A quantum Hall bilayer at total filling 1 of a Landau level that is 75% n = 1 and 25% n = 0, with Yukawa repulsion

Spin-polarized electrons, half in each of two infinite planes, are confined to a Landau level that is 75% n = 1 and 25% n = 0, at total filling ν = 1, with no tunnelling. Lengths are in magnetic lengths ℓ, and energies in e²/ℓ. The pair potential is v(r) = exp(−0.8r)/r, with transform v̂(k) = 2π/√(k² + 0.64). The level's form factor is F = 1 − (3/8)x, with x = k². Between the layers it is v_o = v(√(r² + d²)), for separations d = 0.6, 1 and 4. We bound ε, the least interaction energy per particle less the uniform mean field, in this projected model.

Bounds are rounded outwards: lower ones and their terms down, and upper ones (the trial states' energies) up. Gaps and percentages come from the printed numbers.

A particle has on average aₘ ≥ 0 partners of relative angular momentum m in its own layer, and bₘ ≥ 0 in the other. The guiding centres Rⱼ have three nonnegative structure factors s = ⟨|Σⱼσⱼ exp(ik·Rⱼ)|²⟩/N, averaged over angles. In s₊, σ = 1 and the mean density's peak is removed; in s₋, σ = ±1 by layer; and in sₓ, σ flips the layer. With [f] = ∫s f exp(−x/2) dx, x = k² and Laguerre's Lₘ(x),

aₘ = 1 − 2(−1)ᵐ + ([Lₘ]₊ + [Lₘ]₋)/2, bₘ = 1 + ([Lₘ]₊ − [Lₘ]₋)/2, [Lₘ]ₓ = (−1)ᵐ(2 − bₘ).

The last relation holds because swapping a pair's labels is, by the statistics, swapping its positions. Likewise aₘ = 0 for even m. With U_± = F²(v̂ ± v̂_o)/(8π), ε = ε₀ + ([U₊]₊ + [U₋]₋)/2, where ε₀ = −½∫(U₊ + U₋) exp(−x/2) dx = −0.20919, rounded down. Since s ≥ 0, any W ≤ U has [W] ≤ [U], and any Y ≥ 0 has [Y] ≥ 0. A certificate is a W whose moment the constraints bound from below. Interval arithmetic proves each inequality for all x > 0.

d = 0.6.
W₊ = 0.0102L₀ − 0.0016L₁ + 0.0208L₂ + 0.00045L₃ − 0.0015L₄ + 0.00005L₅ = 0.0284 − 0.0356x + 0.01365x²/2 + 0.00505x³/6 − 0.00125x⁴/24 − 0.00005x⁵/120 ≤ U₊
W₋ = 0.0122L₀ + 0.0016L₁ + 0.0155L₂ − 0.00045L₃ − 0.001L₄ + 0.00005L₅ = 0.0279 − 0.0275x + 0.00865x²/2 + 0.00395x³/6 − 0.00075x⁴/24 − 0.00005x⁵/120 ≤ U₋
Y = 0.002L₀ − 0.0032L₁ + 0.0001L₂ + 0.0008L₃ + 0.0005L₄ = 0.0002 − 0.0014x + 0.0055x²/2 − 0.0028x³/6 + 0.0005x⁴/24 ≥ 0

x | 0.3 | 0.5 | 1 | 2 | 3.4 | 4 | 8.5 | 10.7
U₊ | 0.3166 | 0.2360 | 0.1116 | 0.0132 | 0.0122 | 0.0370 | 0.4602 | 0.7631
W₊ | 0.0184 | 0.0124 | 0.0004 | −0.0096 | 0.0122 | 0.0353 | 0.4454 | 0.7188
U₋ | 0.0896 | 0.0731 | 0.0409 | 0.0060 | 0.0066 | 0.0210 | 0.3312 | 0.5844
W₋ | 0.0201 | 0.0153 | 0.0054 | −0.0050 | 0.0059 | 0.0208 | 0.3293 | 0.5672
Y | 0.00002 | 0.0001 | 0.0011 | 0.0050 | 0.0117 | 0.0141 | 0.0091 | 0.0015

So [W₊]₊ + [W₋]₋ − [Y]ₓ = 0.1022 − 0.0568ν + 0.0054b₂ + 0.0001b₃ + 0.0001a₅, and ε ≥ −0.20919 + 0.02270 = −0.18649.

d = 1.
W₊ = 0.01105L₀ − 0.0008L₁ + 0.0188L₂ + 0.0002L₃ − 0.00165L₄ + 0.00005L₅ = 0.02765 − 0.03105x + 0.01x²/2 + 0.0059x³/6 − 0.0014x⁴/24 − 0.00005x⁵/120 ≤ U₊
W₋ = 0.01205L₀ + 0.0008L₁ + 0.0176L₂ − 0.0002L₃ − 0.00135L₄ + 0.00005L₅ = 0.02895 − 0.03025x + 0.0094x²/2 + 0.0051x³/6 − 0.0011x⁴/24 − 0.00005x⁵/120 ≤ U₋
Y = 0.001L₀ − 0.0016L₁ + 0.0001L₂ + 0.0004L₃ + 0.0003L₄ = 0.0002 − 0.001x + 0.0031x²/2 − 0.0016x³/6 + 0.0003x⁴/24 ≥ 0

x | 0.3 | 0.5 | 1 | 2 | 3.4 | 3.8 | 8.4 | 10.8
U₊ | 0.2801 | 0.2077 | 0.0974 | 0.0115 | 0.0107 | 0.0240 | 0.4034 | 0.7109
W₊ | 0.0188 | 0.0135 | 0.0025 | −0.0075 | 0.0105 | 0.0233 | 0.3946 | 0.6594
U₋ | 0.1261 | 0.1014 | 0.0551 | 0.0077 | 0.0081 | 0.0188 | 0.3653 | 0.6642
W₋ | 0.0203 | 0.0151 | 0.0042 | −0.0067 | 0.0075 | 0.0186 | 0.3647 | 0.6364
Y | 0.00003 | 0.0001 | 0.0005 | 0.0025 | 0.0059 | 0.0068 | 0.0053 | 0.0043

So [W₊]₊ + [W₋]₋ − [Y]ₓ = 0.1076 − 0.0553ν + 0.0013b₂ + 0.0001a₅, and ε ≥ −0.20919 + 0.02615 = −0.18304.

d = 4.
W₊ = 0.0115L₀ + 0.018L₂ − 0.0015L₄ = 0.028 − 0.03x + 0.009x²/2 + 0.006x³/6 − 0.0015x⁴/24 ≤ U₊
W₋ = W₊ ≤ U₋

x | 0.5 | 1 | 1.6 | 3.6 | 8.4 | 9.8 | 15
U₊ | 0.1567 | 0.0767 | 0.0268 | 0.0149 | 0.3844 | 0.5537 | 1.352
W₊ | 0.0142 | 0.0034 | −0.0048 | 0.0145 | 0.3751 | 0.5309 | 0.8014
U₋ | 0.1524 | 0.0758 | 0.0267 | 0.0149 | 0.3844 | 0.5537 | 1.352

So [W₊]₊ + [W₋]₋ = 0.112 − 0.056ν, and ε ≥ −0.20919 + 0.02800 = −0.18119.

Upper bounds come from Hartree–Fock states. In a coherent one every electron is in the layers' even superposition, and in a staggered one each layer has its own shifted copy of the pattern.

State | d = 0.6 | d = 1 | d = 4
coherent uniform occupation | −0.1519 | −0.1346 | −0.1061
staggered stripes | −0.1475 (period 4.4) | −0.1473 (period 4.2) | −0.1471 (period 4.1)
staggered triangular Wigner crystal | −0.1499 | −0.1497 | −0.1496
staggered square Wigner crystal | −0.1501 | −0.1502 | −0.1501
staggered square crystal of 2-particle bubbles | −0.1469 | −0.1453 | −0.1434

Optimized lower bounds follow, first from the pair constraints up to a given m, and last with one group of them left out.

Constraints | d = 0.6 | d = 1 | d = 4 | Time
s ≥ 0 alone | −0.2092 | −0.2092 | −0.2092 | –
m ≤ 1 | −0.2092 | −0.2092 | −0.2092 | 0.06 s
m ≤ 3 | −0.1901 | −0.1870 | −0.1850 | 0.1 s
m ≤ 5 | −0.1862 | −0.1826 | −0.1805 | 0.1 s
m ≤ 7 | −0.1855 | −0.1821 | −0.1802 | 0.2 s
m ≤ 11 | −0.1854 | −0.1820 | −0.1800 | 0.3 s
m ≤ 15 | −0.1853 | −0.1820 | −0.1800 | 0.4 s
m ≤ 19 | −0.1853 | −0.1819 | −0.1800 | 0.6 s
m ≤ 19 without the statistics' zeros | −0.1869 | −0.1839 | −0.1827 | –
m ≤ 18 without aₘ ≥ 0 | −0.1853 | −0.1820 | −0.1802 | –
m ≤ 19 without bₘ ≥ 0 | −0.1860 | −0.1820 | −0.1800 | –
m ≤ 19 without sₓ ≥ 0 | −0.1864 | −0.1824 | −0.1800 | –

With gaps relative to the best trial energy:
At d = 0.6, −0.1853 ≤ ε ≤ −0.1519 (22%).
At d = 1, −0.1819 ≤ ε ≤ −0.1502 (21%), so the coherent uniform state (Halperin's 111) isn't the ground state.
At d = 4, −0.1800 ≤ ε ≤ −0.1501 (20%), so the coherent uniform state (Halperin's 111) isn't the ground state.

The first amplitudes at the relaxations' optima are uncertified, and 0 means under 0.0005.

m | 0 | 1 | 2 | 3 | 4 | 5 | 6 | 7
pseudopotential Vₘ in a layer | 0.259 | 0.137 | 0.116 | 0.0441 | 0.0234 | 0.0140 | 0.00895 | 0.00600
d = 0.6, Vₘ across | 0.141 | 0.0859 | 0.0615 | 0.0348 | 0.0204 | 0.0127 | 0.00830 | 0.00564
d = 0.6, aₘ | 0 | 0.19 | 0 | 4.46 | 0 | 1.97 | 0 | 0
d = 0.6, bₘ | 0.56 | 2.49 | 0 | 0.30 | 0.95 | 1.74 | 1.07 | 0.81
d = 1, Vₘ across | 0.0951 | 0.0612 | 0.0426 | 0.0267 | 0.0168 | 0.0109 | 0.00734 | 0.00507
d = 1, aₘ | 0 | 0.20 | 0 | 4.41 | 0 | 2.07 | 0 | 0
d = 1, bₘ | 0.56 | 2.48 | 0 | 0.30 | 0.95 | 1.69 | 1.10 | 0.87
d = 4, Vₘ across | 0.00550 | 0.00425 | 0.00329 | 0.00255 | 0.00199 | 0.00155 | 0.00122 | 0.000963
d = 4, aₘ | 0 | 0.27 | 0 | 4.03 | 0 | 2.72 | 0 | 0
d = 4, bₘ | 0.32 | 2.74 | 0.70 | 0.20 | 0.12 | 0.40 | 1.87 | 1.32